Order of two Bloch levels at M in a tetragonal lattice with space group P4₁22

A particle in the infinite continuum has H = −∇² + V, with

V = 0.1 C₁ + 0.1 C₂ − 0.1 C₃
C₁ = cos x + cos y
C₂ = sin x sin z − sin y cos z
C₃ = cos x cos y

The coordinates are the phases bᵢ·r of the cell's reciprocal basis, so ∇² = ∂x² + ∂y² + 0.75∂z², with energies in units of ħ²b₁²/2m. Reciprocal vectors G = (h, j, l) have integer entries, and |G|² = h² + j² + 0.75l².

At Bloch vector k = (1/2, 1/2, 0), sector A is odd under (x, y, z) → (−x, y, −z) and (−y, x, z + π/2). Sector B is even under (x, −y, −z + π), and odd under (−x, y, −z). Bound their lowest levels, E_A and E_B, and Δ = E_B − E_A.

Bounds and percentage ranges are rounded outwards (lower limits down, upper ones up). Percentages, and bounds on Δ for this V, come from the printed numbers.

Term by term V ≥ −(0.1×2 + 0.1×2 + 0.1×1) = −0.5, and subdividing the cell proves V ≥ v = −0.325.

Sector A has symmetrized waves of kinetic energy 0.5, 1.25, 2.5, …, of which ten are needed.

function | kinetic energy t | mean square
f₁ = sin(x/2) sin(y/2) | 0.5 | 1/4
f₂ = cos(x/2) sin(y/2) sin z − sin(x/2) cos(y/2) cos z | 1.25 | 1/4
f₃ = sin(3x/2) sin(y/2) + sin(x/2) sin(3y/2) | 2.5 | 1/2
f₄ = cos(3x/2) sin(y/2) sin z − sin(x/2) cos(3y/2) cos z | 3.25 | 1/4
f₅ = sin(3x/2) cos(y/2) cos z − cos(x/2) sin(3y/2) sin z | 3.25 | 1/4
f₆ = sin(3x/2) sin(3y/2) | 4.5 | 1/4
f₇ = cos(3x/2) sin(3y/2) sin z − sin(3x/2) cos(3y/2) cos z | 5.25 | 1/4
f₈ = sin(5x/2) sin(y/2) + sin(x/2) sin(5y/2) | 6.5 | 1/2
f₉ = cos(5x/2) sin(y/2) sin z − sin(x/2) cos(5y/2) cos z | 7.25 | 1/4
f₁₀ = sin(5x/2) sin(3y/2) + sin(3x/2) sin(5y/2) | 8.5 | 1/2

C₁f₁ = −f₁ + (1/2) f₃
C₂f₁ = (1/2) f₂ − (1/2) f₄
C₃f₁ = (1/4) f₁ − (1/4) f₃ + (1/4) f₆
Vf₁ = −0.125 f₁ + 0.05 f₂ + 0.075 f₃ − 0.05 f₄ − 0.025 f₆
C₁f₃ = f₁ − (1/2) f₃ + f₆ + (1/2) f₈
C₂f₃ = (1/2) f₂ − (1/2) f₅ − (1/2) f₇ − (1/2) f₉
C₃f₃ = −(1/2) f₁ + (1/4) f₃ − (1/4) f₈ + (1/4) f₁₀
Vf₃ = 0.15 f₁ + 0.05 f₂ − 0.075 f₃ − 0.05 f₅ + 0.1 f₆ − 0.05 f₇ + 0.075 f₈ − 0.05 f₉ − 0.025 f₁₀

So f₁ has energy θ = 0.5 − 0.125 = 0.375, and squared couplings (after normalization) w₂ = 0.05² = 0.0025, w₃ = 0.075²×2 = 0.01125, w₄ = 0.05² = 0.0025 and w₆ = 0.025² = 0.000625. Orthogonal to f₁ and f₃, H ≥ t + v ≥ 1.25 − 0.325 = 0.925. So E = 0.3642 is a lower bound if the Schur complement of H − E on f₁ and f₃ is nonnegative. Each other function lowers that by at most the product of its couplings over t + v − E, which leaves 1/4 × [[a, b], [b, c]], with
a = 0.0108 − 0.0025/0.5608 − 0.0025/2.5608 − 0.000625/3.8108 ≥ 0.0052
c = 4.1216 − 0.0025/0.5608 − 0.0025/2.5608 − 0.01/3.8108 − 0.0025/4.5608 − 0.01125/5.8108 − 0.0025/6.5608 − 0.00125/7.8108 ≥ 4.11051
|b| = |0.15 − 0.0025/0.5608 + 0.0025/3.8108| ≤ 0.1462
As a > 0 and ac ≥ b², E_A ≥ 0.3642. From above, f₁ + u f₃ has energy (0.375 + 0.3 u + 4.85 u²)/(1 + 2 u²), and u = −0.036 gives E_A ≤ 0.3696.

Sector B starts at t = 0.5, 1.25, 1.25, …, of which 13 are needed.

function | t | mean square
g₁ = sin(x/2) cos(y/2) | 0.5 | 1/4
g₂ = sin(x/2) sin(y/2) cos z | 1.25 | 1/8
g₃ = cos(x/2) cos(y/2) sin z | 1.25 | 1/8
g₄ = sin(3x/2) cos(y/2) | 2.5 | 1/4
g₅ = sin(x/2) cos(3y/2) | 2.5 | 1/4
g₆ = cos(3x/2) cos(y/2) sin z | 3.25 | 1/8
g₇ = sin(x/2) sin(3y/2) cos z | 3.25 | 1/8
g₈ = cos(x/2) cos(3y/2) sin z | 3.25 | 1/8
g₉ = sin(3x/2) cos(3y/2) | 4.5 | 1/4
g₁₀ = cos(3x/2) cos(3y/2) sin z | 5.25 | 1/8
g₁₁ = sin(x/2) cos(5y/2) | 6.5 | 1/4
g₁₂ = sin(x/2) sin(5y/2) cos z | 7.25 | 1/8
g₁₃ = sin(3x/2) cos(5y/2) | 8.5 | 1/4

C₁g₁ = (1/2) g₄ + (1/2) g₅
C₂g₁ = −(1/2) g₂ + (1/2) g₃ − (1/2) g₆ − (1/2) g₇
C₃g₁ = −(1/4) g₁ + (1/4) g₄ − (1/4) g₅ + (1/4) g₉
Vg₁ = 0.025 g₁ − 0.05 g₂ + 0.05 g₃ + 0.025 g₄ + 0.075 g₅ − 0.05 g₆ − 0.05 g₇ − 0.025 g₉
C₁g₅ = (1/2) g₁ − (1/2) g₅ + (1/2) g₉ + (1/2) g₁₁
C₂g₅ = (1/2) g₂ + (1/2) g₈ − (1/2) g₁₀ − (1/2) g₁₂
C₃g₅ = −(1/4) g₁ + (1/4) g₄ − (1/4) g₁₁ + (1/4) g₁₃
Vg₅ = 0.075 g₁ + 0.05 g₂ − 0.025 g₄ − 0.05 g₅ + 0.05 g₈ + 0.05 g₉ − 0.05 g₁₀ + 0.075 g₁₁ − 0.05 g₁₂ − 0.025 g₁₃

Here θ = 0.5 + 0.025 = 0.525, and w₂ = 0.05²/2 = 0.00125, w₃ = 0.05²/2 = 0.00125, w₄ = 0.025² = 0.000625, w₅ = 0.075² = 0.005625, w₆ = 0.05²/2 = 0.00125, w₇ = 0.05²/2 = 0.00125 and w₉ = 0.025² = 0.000625. Keeping g₁ and g₅, with E = 0.5141 below 1.25 − 0.325:
a = 0.0109 − 0.0025/0.4109 − 0.000625/1.6609 − 0.0025/2.4109 − 0.000625/3.6609 ≥ 0.00323
c = 1.9359 − 0.00125/0.4109 − 0.000625/1.6609 − 0.00125/2.4109 − 0.0025/3.6609 − 0.00125/4.4109 − 0.005625/5.6609 − 0.00125/6.4109 − 0.000625/7.6609 ≥ 1.92972
|b| = |0.075 + 0.00125/0.4109 + 0.000625/1.6609 + 0.00125/3.6609| ≤ 0.07876
As a > 0 and ac ≥ b², E_B ≥ 0.5141. From above, g₁ + u g₅ has energy (0.525 + 0.15 u + 2.45 u²)/(1 + u²), and u = −0.039 gives E_B ≤ 0.5221.

So far 0.1445 ≤ Δ ≤ 0.1579, which already puts A lower. Now let P project on a sector's n functions of least kinetic energy, listed above or not. Ritz's upper bound ignores the rest. Schur's lower bound keeps the couplings to them, but lowers V to −0.325 among them. Aronszajn's lowers W = V + 0.325 ≥ 0 to WP(PWP)⁻¹PW, and also bounds the second level, which Temple's inequality needs.

sector | n | Ritz (upper) | Schur | Aronszajn | Temple | (upper − best lower)/splitting | time
A | 1 | 0.375 | 0.363 | 0.363 | 0.345 | 7.9% | 5 ms
A | 3 | 0.3670 | 0.3656 | 0.3656 | 0.3628 | 0.93% | 4 ms
A | 7 | 0.3657497 | 0.3657405 | 0.3657407 | 0.3656956 | 0.0060% | 5 ms
A | 16 | 0.36574117 | 0.36574103 | 0.36574103 | 0.36573995 | 9.3×10⁻⁵% | 4 ms
B | 1 | 0.525 | 0.513 | 0.514 | 0.495 | 7.3% | 5 ms
B | 3 | 0.5214 | 0.5163 | 0.5164 | 0.5056 | 3.3% | 4 ms
B | 9 | 0.51719 | 0.51696 | 0.51696 | 0.51585 | 0.15% | 5 ms
B | 20 | 0.5169854 | 0.5169839 | 0.5169839 | 0.5169698 | 0.00099% | 5 ms

Hence 0.15124273 ≤ Δ ≤ 0.15124437, and A is lower. Among all the levels at this k (uncertified), E_A is band 1 and E_B is shared by bands 2 and 3.

First-order perturbation theory gives Δ = 0.15. Second order gives 0.375 − 0.0025/0.75 − 0.01125/2 − 0.0025/2.75 − 0.000625/4 ≈ 0.364976 for A, which is provably too low, by about 0.51% of |Δ|. For B it gives 0.525 − 0.0025/0.75 − 0.00625/2 − 0.0025/2.75 − 0.000625/4 ≈ 0.517476, which is provably too high, by 0.32% to 0.33% of |Δ|.

With λV in place of V, the two unrounded second-order sums predict Δ ≈ 0.15 λ + 0.0025 λ².

λ | predicted | certified Δ
−1 | −0.148 | [−0.147, −0.146]
0.25 | 0.0377 | [0.0376, 0.0377]
0.5 | 0.0756 | [0.0754, 0.0755]
1 | 0.153 | [0.151, 0.152]
2 | 0.310 | [0.299, 0.300]
4 | 0.640 | [0.537, 0.538]